Ground state of 5 logarithmic charges on the half-line x > −6 beside 2 fixed charges

5 classical unit charges move on the half-line x > −6, with the pair energy −ln|x − x′|. Each also has the energy U(x) = x − ln|x + 6| − 3 ln|x|, from a uniform field, a charge 1 fixed at −6 and a charge 3 fixed at 0. Find the lowest energy E₀, and how many charges lie on each side of 0.

Bounds, including the cost of any other n, are rounded outwards (lower ones down, upper ones up). Gaps come from the printed bounds.

With the order fixed, and the number n of charges left of 0, every term is convex, so the energy lies above its tangent plane and a stationary point is that sector's minimum. Following Stieltjes, let y = Π(x − x_i). The force on x_i from the other mobile charges is y″/(2y′), and must equal U′ = 1 − 1/(x + 6) − 3/x. So (x² + 6x)y″ + (−2x² − 4x + 36)y′ vanishes at all 5 zeros of y, and is a multiple of y. The leading power fixes the factor as −10x + λ, with λ still free.

Moving −10xy to the left leaves a tridiagonal eigenvalue problem for λ:
1 ↦ 10x
x ↦ 8x² − 4x + 36
x² ↦ 6x³ − 6x² + 84x
x³ ↦ 4x⁴ − 6x³ + 144x²
x⁴ ↦ 2x⁵ − 4x⁴ + 216x³
x⁵ ↦ 300x⁴
The leading minors of λ minus this matrix, by the three-term recursion, are
λ
λ² + 4λ − 360
λ³ + 10λ² − 1008λ − 2160
λ⁴ + 16λ³ − 1812λ² − 11664λ + 298080
λ⁵ + 20λ⁴ − 2612λ³ − 27552λ² + 1122336λ + 3058560
λ⁶ + 20λ⁵ − 3212λ⁴ − 37152λ³ + 2209536λ² + 10056960λ − 178848000

The last has 6 real roots. Each gives a y with a different n, as isolating its zeros in interval arithmetic shows, so every sector is covered. Σx and E use the unrounded zeros.
λ | Σx | zeros | n | E, at least
−54.287 | 27.144 | 1.401, 2.828, 4.729, 7.276, 10.91 | 0 | −20.5887
−32.174 | 16.087 | −5.485, 1.842, 3.699, 6.212, 9.819 | 1 | −33.6225
−11.604 | 5.802 | −5.66, −4.773, 2.532, 5.049, 8.654 | 2 | −42.4659
7.635 | −3.817 | −5.74, −5.102, −3.992, 3.669, 7.348 | 3 | −47.5741
26.034 | −13.017 | −5.787, −5.277, −4.444, −3.214, 5.705 | 4 | −49.189646
44.396 | −22.198 | −5.82, −5.392, −4.711, −3.761, −2.514 | 5 | −47.3138
Each sector attains its E, so −49.189646 ≤ E₀ ≤ −49.189645, with n = 4. Any other n costs at least 1.6 more. For n = 4, y ≈ x⁵ + 13.02x⁴ + 22.74x³ − 347.2x² − 1800x − 2489.

Cluster bounds, for comparison. Averaging over all subsets of m charges, E is 20/(m(m − 1)) times the mean energy of a subset in the weaker field tU, with t = (m − 1)/4. The same equation gives a subset's minimum. The last column is the gap per pair, relative to the unit coupling.
m | t | best positions | minimum | factor | lower bound | gap
2 | 1/4 | −5.477, 5.477 | −5.39258 | 10 | −53.926 | 47%
3 | 1/2 | −5.674, −4.204, 5.624 | −15.52947 | 10/3 | −51.765 | 26%
4 | 3/4 | −5.748, −4.97, −3.576, 5.678 | −30.15790 | 5/3 | −50.264 | 11%